Contact wells on a line

(a) A particle on the line has H = −d²/dx² − Σgᵢδ(x − xᵢ) (ħ²/2m = 1), with g = (1, 1/2, −3/2, 1) at the points 0, 1, 3, 5. Enclose the lowest energy E₀.
(b) As in (a), with g = (3/2, 1/2, −3/2, 1).
(c) As in (a), with g = (3, 1/2, −3/2, 1).

Bounds are rounded outwards (lower ones down, upper ones up). Gaps and percentages come from the rounded numbers as printed.

(a) At fixed values v on the wells, the least ∫(ψ′² + κ²ψ²) is κv·Mv. A stretch of length L adds coth κL to M's diagonal at both ends and −1/sinh κL between them, and a half-line adds 1. So E₀ ≥ −κ² exactly when κM − diag g ≥ 0, and as no off-diagonal entry is positive it is enough that κ(Mv)ᵢ ≥ gᵢvᵢ for one positive v. Rational e^κ makes M rational.

κ = ln(5/2) gives (coth, 1/sinh) = (29/21, 20/21) for L = 1 and (641/609, 200/609) for L = 2. With v = (1, 1, 1, 1),
  (10/7) ln(5/2) ≥ 1, as (Mv)₁ = 50/21 − 20/21 = 10/7
  (234/203) ln(5/2) ≥ 1/2, as (Mv)₂ = −20/21 + 494/203 − 200/609 = 234/203
  (42/29) ln(5/2) ≥ −3/2, as (Mv)₃ = −200/609 + 1282/609 − 200/609 = 42/29
  (50/29) ln(5/2) ≥ 1, as (Mv)₄ = −200/609 + 1250/609 = 50/29
so E₀ ≥ −ln²(5/2) > −0.840.

κ = ln 2 gives (coth, 1/sinh) = (5/3, 4/3) for L = 1 and (17/15, 8/15) for L = 2. With v = (4, 3, 1, 1),
  (20/3) ln 2 ≥ 4, as (Mv)₁ = 32/3 − 4 = 20/3
  (38/15) ln 2 ≥ 3/2, as (Mv)₂ = −16/3 + 42/5 − 8/15 = 38/15
  (2/15) ln 2 ≥ −3/2, as (Mv)₃ = −8/5 + 34/15 − 8/15 = 2/15
  (8/5) ln 2 ≥ 1, as (Mv)₄ = −8/15 + 32/15 = 8/5
so E₀ ≥ −ln²2 > −0.481.

κ = ln(9/5) gives (coth, 1/sinh) = (53/28, 45/28) for L = 1 and (3593/2968, 2025/2968) for L = 2. Then v = (7, 5, 1, 1) has Mv = (171/14, 190/53, −1241/742, 81/53), and κv·Mv = (171/2 + 950/53 − 1241/742 + 81/53) ln(9/5) < 49 + 25/2 − 3/2 + 1 = Σgv². So E₀ ≤ −ln²(9/5) < −0.345.

So −0.481 ≤ E₀ ≤ −0.345, a gap of 39% of |E₀|. Numerically (uncertified) E₀ ≈ −0.3503. On the same scale the lower bounds −0.840 and −0.481 miss it by 140% and 37%, and the upper by 1.5%.

(b) κ = ln 3 gives (coth, 1/sinh) = (5/4, 3/4) for L = 1 and (41/40, 9/40) for L = 2. With v = (1, 1, 1, 1),
  (3/2) ln 3 ≥ 3/2, as (Mv)₁ = 9/4 − 3/4 = 3/2
  (13/10) ln 3 ≥ 1/2, as (Mv)₂ = −3/4 + 91/40 − 9/40 = 13/10
  (8/5) ln 3 ≥ −3/2, as (Mv)₃ = −9/40 + 41/20 − 9/40 = 8/5
  (9/5) ln 3 ≥ 1, as (Mv)₄ = −9/40 + 81/40 = 9/5
so E₀ ≥ −ln²3 > −1.207.

κ = ln(7/3) gives (coth, 1/sinh) = (29/20, 21/20) for L = 1 and (1241/1160, 441/1160) for L = 2. With v = (5, 3, 1, 1),
  (91/10) ln(7/3) ≥ 15/2, as (Mv)₁ = 49/4 − 63/20 = 91/10
  (1119/580) ln(7/3) ≥ 3/2, as (Mv)₂ = −21/4 + 8769/1160 − 441/1160 = 1119/580
  (359/580) ln(7/3) ≥ −3/2, as (Mv)₃ = −1323/1160 + 1241/580 − 441/1160 = 359/580
  (49/29) ln(7/3) ≥ 1, as (Mv)₄ = −441/1160 + 2401/1160 = 49/29
so E₀ ≥ −ln²(7/3) > −0.718.

κ = ln(11/5) gives (coth, 1/sinh) = (73/48, 55/48) for L = 1 and (7633/7008, 3025/7008) for L = 2. Then v = (2, 1, 0, 0) has Mv = (187/48, 2231/7008, −3025/7008, 0), and κv·Mv = (187/24 + 2231/7008) ln(11/5) < 6 + 1/2 = Σgv². So E₀ ≤ −ln²(11/5) < −0.621.

So −0.718 ≤ E₀ ≤ −0.621, a gap of 15% of |E₀|. Numerically (uncertified) E₀ ≈ −0.6570. On the same scale the lower bounds −1.207 and −0.718 miss it by 84% and 9.3%, and the upper by 5.5%.

(c) κ = ln 6 gives (coth, 1/sinh) = (37/35, 12/35) for L = 1 and (1297/1295, 72/1295) for L = 2. With v = (1, 1, 1, 1),
  (12/7) ln 6 ≥ 3, as (Mv)₁ = 72/35 − 12/35 = 12/7
  (430/259) ln 6 ≥ 1/2, as (Mv)₂ = −12/35 + 2666/1295 − 72/1295 = 430/259
  (70/37) ln 6 ≥ −3/2, as (Mv)₃ = −72/1295 + 2594/1295 − 72/1295 = 70/37
  (72/37) ln 6 ≥ 1, as (Mv)₄ = −72/1295 + 2592/1295 = 72/37
so E₀ ≥ −ln²6 > −3.22.

κ = ln 5 gives (coth, 1/sinh) = (13/12, 5/12) for L = 1 and (313/312, 25/312) for L = 2. With v = (2, 1, 1, 1),
  (15/4) ln 5 ≥ 6, as (Mv)₁ = 25/6 − 5/12 = 15/4
  (61/52) ln 5 ≥ 1/2, as (Mv)₂ = −5/6 + 217/104 − 25/312 = 61/52
  (24/13) ln 5 ≥ −3/2, as (Mv)₃ = −25/312 + 313/156 − 25/312 = 24/13
  (25/13) ln 5 ≥ 1, as (Mv)₄ = −25/312 + 625/312 = 25/13
so E₀ ≥ −ln²5 > −2.60.

κ = ln(9/2) gives (coth, 1/sinh) = (85/77, 36/77) for L = 1 and (6577/6545, 648/6545) for L = 2. Then v = (3, 1, 0, 0) has Mv = (450/77, 4622/6545, −648/6545, 0), and κv·Mv = (1350/77 + 4622/6545) ln(9/2) < 27 + 1/2 = Σgv². So E₀ ≤ −ln²(9/2) < −2.26.

So −2.60 ≤ E₀ ≤ −2.26, a gap of 15% of |E₀|. Numerically (uncertified) E₀ ≈ −2.293. On the same scale the lower bounds −3.22 and −2.60 miss it by 40% and 13%, and the upper by 1.4%.